A moment bootstrap for the t–J–V model on the chain at n = 2/3

Spin-½ electrons move on an infinite one-dimensional lattice, and the operators c are projected so that no site is doubly occupied. The bonds are j–(j+1). Each site has two bonds.

  H = Σ_bonds [−t T_ij + V n_i n_j + J(S_i·S_j − (1/4) n_i n_j)],

with T_ij = Σ_σ (c†_iσ c_jσ + h.c.), n_i = n_i↑ + n_i↓ and S_i the spin at i. Here t = 1, V = 0.5 and J = 0.4. There are n = 2/3 electrons per site, and e is the ground-state energy per site. Which families of operators raise the lower bound on e most?

Bounds on e are rounded outwards (lower ones down, upper ones up). Gaps and percentages come from the rounded bounds.

For any operators O_a, the matrix ⟨O_a† O_b⟩ is positive semidefinite. The expectation values (moments) of a ground state averaged over the symmetries of H obey this. So the least energy of all symmetric moments that do, and that have the given density, is a lower bound, which a sum of squares certifies. The equation of motion
  [c_1↑, H] = −[c_0↑ + c_2↑] + 0.4 [n_0 + n_2] c_1↑ + 0.2([S_0 + S_2]·σ c_1)↑ + 0.5 n_1 [c_0↑ + c_2↑] − (S_1·σ [c_0 + c_2])↑
suggests which O to try, with σ the Pauli matrices.

Positive density matrices on single bonds, kept throughout, give e ≥ −0.63334. At that optimum the amplitudes g = ⟨c†_i↑ c_j↑⟩ around a site have Σg² = 2 × 0.167² ≈ 0.056, within Pauli's limit ⟨n↑⟩(1 − ⟨n↑⟩) = 0.333 × 0.667 ≈ 0.222. Operators are taken from windows: those of radius 0 to 10, counted in bonds, around the sites 0 1 2 3 4 5 6 7 hold 8, 10, 12, 14, …, 26 and 28 sites. Taking as O every c_i and c†_i in the largest window gains nothing at this precision. That optimum has Σg² = 2 × 0.167² ≈ 0.056. The site is empty, spin up or spin down with probabilities 0.333, 0.3335 and 0.3335, and Cauchy–Schwarz limits Σg² to 0.333 × 0.3335 ≈ 0.111.

Upper bounds come from trial states. Uncorrelated sites, filled at random, have energy 8/45. A Fermi sea with one fixed spin direction on each site (a net spin of 0.33 per site) gives e ≤ −0.36710. Matrix-product states of bond dimension 16, 40 and 100 give e ≤ −0.47025, −0.47158 and −0.47182. A gap is the distance from a lower bound to −0.47182, relative to the energy 8/45 + 0.47182 ≈ 0.64960 gained over the uncorrelated sites.

Each round now tries every remaining family and keeps the best. One-site operators fill the window of radius 7, and the others that of radius 6, which has 19 bonds. Here a pair i, j is a bond; a triple i, j, k is any three connected sites; l is two bonds from i; ñ_i = n_i − 2/3. Adjoints and all spin components are included. The 5-site ρ is the density matrix of the sites 0 1 2 3 4. A ground state also has ⟨[H, O]⟩ = 0, which is tried for number-conserving O of low degree whose equation needs no new moments. Each entry is the rise of the rounded lower bound, in percent of the distance 0.16152 from −0.63334 to the upper bound, and 0 stands for anything under 0.05.
family | new moments at first | round 1 | round 2 | round 3 | round 4 | round 5
{n_i, S_i, c†_i c_j} | 148 | 59.5 | 13.6 | kept | kept | kept
c_i c_j | 36 | 0 | 0.2 | 0 | 0 | 0
ñ_i c_j | 97 | 0 | 0.6 | 0 | 0 | 0
S_i c_j | 149 | 62.1 | 3.6 | 0.3 | 0 | 0
S_i S_j | 53 | 0 | 0 | 1.8 | kept | kept
ñ_i ñ_j | 19 | 0 | 0 | 0.1 | 0.1 | 0
c†_i c_j c_k | 563 | 0 | 4.7 | 0 | 0 | 0
ñ_i ñ_j c_k | 174 | 0 | 0 | 0 | 0 | 0
c†_i c_l | 67 | 0 | 0 | 0.2 | 0.3 | kept
S_i c_l | 144 | 0 | 1.5 | 0 | 0 | 0
5-site ρ | 283 | 78.0 | kept | kept | kept | kept
⟨[H, O]⟩ = 0 | 0 | no equations | 0 | 0.2 | 0.1 | 0.1
Once 5-site ρ is in, the gain from c†_i c_j c_k grows from 0% to 4.7%. Once {n_i, S_i, c†_i c_j} is in, the gain from S_i S_j grows from 0% to 1.8%. Most of what S_i c_j offered in round 1 is also supplied by 5-site ρ. Most of what {n_i, S_i, c†_i c_j} offered in round 1 is also supplied by 5-site ρ.

In the ladder each row adds to those above it. The last columns are some uncertified means at one optimum. Sums and limits use their unrounded values.
added | moments | largest matrix | seconds for this solve alone | lower bound | gap | T_ij | S_i·S_j | n_i n_j | Σg² | its Cauchy–Schwarz limit
bonds only | 4 | 2 | <0.1 | −0.63334 | 25% | 0.667 | −0.250 | 0.333 | 0.056 | 0.111
c_i | 30 | 28 | <0.1 | −0.63334 | 25% | 0.667 | −0.250 | 0.333 | 0.056 | 0.111
5-site ρ | 313 | 30 | 0.3 | −0.50733 | 5.5% | 0.575 | −0.189 | 0.359 | 0.041 | 0.111
{n_i, S_i, c†_i c_j} | 439 | 61 | 0.5 | −0.48533 | 2.1% | 0.553 | −0.193 | 0.363 | 0.038 | 0.111
S_i S_j | 530 | 80 | 0.7 | −0.48235 | 1.6% | 0.554 | −0.184 | 0.363 | 0.038 | 0.111
c†_i c_l | 712 | 116 | 2 | −0.48190 | 1.6% | 0.554 | −0.183 | 0.362 | 0.038 | 0.111
⟨[H, O]⟩ = 0 | 712 | 116 | 2 | −0.48166 | 1.5% | 0.554 | −0.184 | 0.364 | 0.038 | 0.111

From the bound −0.48166 after round 5, leaving out {n_i, S_i, c†_i c_j} costs 0.02567; 5-site ρ costs 0.01300; S_i S_j costs 0.00316; c†_i c_l costs 0.00046; ⟨[H, O]⟩ = 0 costs 0.00024; c_i costs next to nothing.

The gap 0.00984 of the best bound splits among the terms of H by the difference of their uncertified means:
term | coefficient per site | mean in the bound | in the best trial state | part of the gap
T_ij | −1 | 0.5536 | 0.5489 | 0.0047
S_i·S_j | 0.4 | −0.1837 | −0.1726 | 0.0044
n_i n_j | 0.4 | 0.3636 | 0.3653 | 0.0007

Result: −0.48166 ≤ e ≤ −0.47182, a gap of 1.5%. The best mean-field energy found, −0.36710, is too high by 0.10472 to 0.11456.